Bounds on LiHe₂H⁶⁺ (line with spacings R, 3R/2 and R, R = 1.25 bohr) carried over from other molecules

Two electrons move in the continuum around fixed nuclei: He(1), He(2), Li and H lie on a line in that order, with spacings R, 3R/2 and R, where R = 1.25. In atomic units Ĥ = h₁ + h₂ + 1/r₁₂, with h = −∇²/2 − 2/r_He(1) − 2/r_He(2) − 3/r_Li − 1/r_H. Energies omit the nuclear repulsion, 3/1.25 + 4/1.25 + 6/1.875 + 2/3.125 + 6/3.125 + 2/4.375 ≈ 11.817. The point group is C∞v, of whose rotations about the z axis only multiples of 45° are used to sort the states. How well do certified results for other charges and sizes bound the energy E of its lowest singlet and triplet, with no new integral?

Bounds are rounded outwards (lower ones down, upper ones up), with L/κ and its weighted sum rounded down and the cost of missing charge up. Percentages come from the printed numbers.

Let another molecule have the certified lower bound L, and fit on some of these centres when enlarged κ times. Scaling gives κT − ΣZ/r + 1/r₁₂ ≥ L/κ with its charges Z, where T is the kinetic energy. From a library of solved molecules of comparable charge and size, a linear program picks some, with weights w that use no more repulsion than Ĥ has (Σw ≤ 1), and leave a share t = 1 − Σwκ ≥ 0 of T. If charges totalling z are missing once w is rounded down, they and tT are bounded like a hydrogenic atom, which costs z²/t for singlets and 5z²/(8t) for triplets. Then E is at least Σ wL/κ less that cost. Each row names a molecule, its charges and the centres that it is put on, and κ is the first two centres' distance here over that in the molecule (rounded up if irrational).

singlets of diatomics | L | κ | Z at He(1) | Z at He(2) | Z at Li | Z at H | L/κ | w
Li₂⁴⁺ (3, 3) on He(1), He(2) | −11.539 | 1.25/2 = 0.625 | 3 | 3 | 0 | 0 | −18.463 | 0.233
Li₂⁴⁺ (3, 3) on Li, H | −11.539 | 1.25/2 = 0.625 | 0 | 0 | 3 | 3 | −18.463 | 0.233
Li₂⁴⁺ (3, 3) on He(2), Li | −10.670 | 1.875/3 = 0.625 | 0 | 3 | 3 | 0 | −17.072 | 0.093
B₂⁸⁺ (5, 5) on He(1), Li | −29.508 | 3.125/2 = 1.5625 | 5 | 0 | 5 | 0 | −18.886 | 0.26
B₂⁸⁺ (5, 5) on He(2), H | −29.508 | 3.125/2 = 1.5625 | 0 | 5 | 0 | 5 | −18.886 | 0.06
C₂¹⁰⁺ (6, 6) on He(2), Li | −43.354 | 1.875/1.5 = 1.25 | 0 | 6 | 6 | 0 | −34.684 | 0.12
weighted sum |  | 0.999375 | 1.999 | 1.998 | 2.998 | 0.999 | −20.3971 | 0.999

With z = 0.001 + 0.002 + 0.002 + 0.001 and t = 0.000625, E ≥ −20.3971 − 0.0576 = −20.4547.

singlets of up to three centres | L | κ | Z at He(1) | Z at He(2) | Z at Li | Z at H | L/κ | w
Li₂He⁶⁺ (3, 2, 3) on He(1), He(2), Li | −14.731 | 1.25/1 = 1.25 | 3 | 2 | 3 | 0 | −11.785 | 0.5
Li₂⁴⁺ (3, 3) on He(1), He(2) | −11.539 | 1.25/2 = 0.625 | 3 | 3 | 0 | 0 | −18.463 | 1/6
Li₂⁴⁺ (3, 3) on Li, H | −11.539 | 1.25/2 = 0.625 | 0 | 0 | 3 | 3 | −18.463 | 1/12
Be₂⁶⁺ (4, 4) on He(2), Li | −18.805 | 1.875/2.5 = 0.75 | 0 | 4 | 4 | 0 | −25.074 | 0.125
C₂¹⁰⁺ (6, 6) on Li, H | −44.857 | 1.25/1.25 = 1 | 0 | 0 | 6 | 6 | −44.857 | 0.125
weighted sum |  | 1 | 2 | 2 | 3 | 1 | −19.2497 | 1

No charge is missing, so E ≥ −19.2497.

singlets of up to four centres | L | κ | Z at He(1) | Z at He(2) | Z at Li | Z at H | L/κ | w
Li₂H₂⁶⁺ (1, 3, 3, 1) on He(1), He(2), Li, H | −13.945 | 1.25/1.25 = 1 | 1 | 3 | 3 | 1 | −13.945 | 0.5
Li₂H₂⁶⁺ (3, 1, 3, 1) on He(1), He(2), Li, H | −12.993 | 1.25/1.25 = 1 | 3 | 1 | 3 | 1 | −12.993 | 0.5
weighted sum |  | 1 | 2 | 2 | 3 | 1 | −13.4690 | 1

No charge is missing, so E ≥ −13.4690. From above, the library's best singlet trial function for this shape, that of LiHeH₂⁵⁺ (1, 3, 2, 1) on H, Li, He(2), He(1), with κ = 1, has T ≤ 7.155, 1/r₁₂ ≤ 1.514 and Σ1/r ≥ 1.583 at H, 5.266 at Li, 1.155 at He(2) and 0.663 at He(1), so E ≤ 7.155 + (1.514 − 1.583 − 3·5.266 − 2·1.155 − 2·0.663) ≤ −12.348.

triplets of diatomics | L | κ | Z at He(1) | Z at He(2) | Z at Li | Z at H | L/κ | w
Li₂⁴⁺ (3, 3) on He(1), He(2) | −11.508 | 1.25/2 = 0.625 | 3 | 3 | 0 | 0 | −18.413 | 0.233
Li₂⁴⁺ (3, 3) on Li, H | −11.508 | 1.25/2 = 0.625 | 0 | 0 | 3 | 3 | −18.413 | 0.233
Li₂⁴⁺ (3, 3) on He(2), Li | −10.670 | 1.875/3 = 0.625 | 0 | 3 | 3 | 0 | −17.072 | 0.093
B₂⁸⁺ (5, 5) on He(1), Li | −29.508 | 3.125/2 = 1.5625 | 5 | 0 | 5 | 0 | −18.886 | 0.26
B₂⁸⁺ (5, 5) on He(2), H | −29.508 | 3.125/2 = 1.5625 | 0 | 5 | 0 | 5 | −18.886 | 0.06
C₂¹⁰⁺ (6, 6) on He(2), Li | −43.352 | 1.875/1.5 = 1.25 | 0 | 6 | 6 | 0 | −34.682 | 0.12
weighted sum |  | 0.999375 | 1.999 | 1.998 | 2.998 | 0.999 | −20.3736 | 0.999

With z = 0.001 + 0.002 + 0.002 + 0.001 and t = 0.000625, E ≥ −20.3736 − 0.0360 = −20.4096.

triplets of up to three centres | L | κ | Z at He(1) | Z at He(2) | Z at Li | Z at H | L/κ | w
Li₂He⁶⁺ (3, 2, 3) on He(1), He(2), Li | −14.622 | 1.25/1 = 1.25 | 3 | 2 | 3 | 0 | −11.698 | 0.503
Li₂⁴⁺ (3, 3) on Li, H | −11.508 | 1.25/2 = 0.625 | 0 | 0 | 3 | 3 | −18.413 | 0.081
BeLi⁵⁺ (4, 3) on He(1), He(2) | −15.518 | 1.25/2 = 0.625 | 4 | 3 | 0 | 0 | −24.829 | 0.122
Be₂⁶⁺ (4, 4) on He(2), Li | −18.805 | 1.875/2.5 = 0.75 | 0 | 4 | 4 | 0 | −25.074 | 0.156
BBe⁷⁺ (5, 4) on H, Li | −25.865 | 1.25/1.5 = 5/6 | 0 | 0 | 4 | 5 | −31.038 | 0.061
CB⁹⁺ (6, 5) on H, Li | −38.546 | 1.25/1.25 = 1 | 0 | 0 | 5 | 6 | −38.546 | 0.074
weighted sum |  | 23939/24000 | 1.997 | 1.996 | 2.99 | 0.992 | −19.0620 | 0.997

With z = 0.003 + 0.004 + 0.01 + 0.008 and t = 61/24000, E ≥ −19.0620 − 0.1537 = −19.2157.

triplets of up to four centres | L | κ | Z at He(1) | Z at He(2) | Z at Li | Z at H | L/κ | w
BHeH⁶⁺ (2, 1, 5) on He(1), He(2), Li | −18.923 | 1.25/1 = 1.25 | 2 | 1 | 5 | 0 | −15.139 | 0.2
BeHe₂⁶⁺ (2, 2, 4) on He(1), He(2), Li | −16.186 | 1.25/1 = 1.25 | 2 | 2 | 4 | 0 | −12.949 | 0.05
Li₃He⁹⁺ (3, 3, 3, 2) on He(1), He(2), Li, H | −19.726 | 1.25/1 = 1.25 | 3 | 3 | 3 | 2 | −15.781 | 0.5
LiHe³⁺ (3, 2) on Li, He(2) | −7.841 | 1.875/3 = 0.625 | 0 | 2 | 3 | 0 | −12.546 | 0.1
weighted sum |  | 1 | 2 | 2 | 3 | 1 | −12.8204 | 0.85

No charge is missing, so E ≥ −12.8204. From above, the library's best triplet trial function for this shape, that of LiHeH₂⁵⁺ (1, 3, 2, 1) on H, Li, He(2), He(1), with κ = 1, has T ≤ 6.700, 1/r₁₂ ≤ 0.525 and Σ1/r ≥ 1.142 at H, 3.544 at Li, 2.578 at He(2) and 1.141 at He(1), so E ≤ 6.700 + (0.525 − 1.142 − 3·3.544 − 2·2.578 − 2·1.141) ≤ −11.987.

Solving this system directly shows the losses. In brackets is each bound's distance from the direct upper bound, relative to the ionization energy (the ion's ground energy, from a separate trial function, less this level's upper bound: −7.015 + 12.391 = 5.376 for ¹Σ⁺, −7.015 + 12.134 = 5.119 for ³Σ⁺):

spin | direct enclosure | direct, without electron repulsion | carried lower bounds | carried upper bound
singlet | [−12.392218, −12.391396] | −14.032 (31%) | −20.4547 (150%), −19.2497 (128%), −13.4690 (20%) | −12.348 (0.81%)
triplet | [−12.134582, −12.134443] | −12.611 (9.3%) | −20.4096 (162%), −19.2157 (138%), −12.8204 (13%) | −11.987 (2.9%)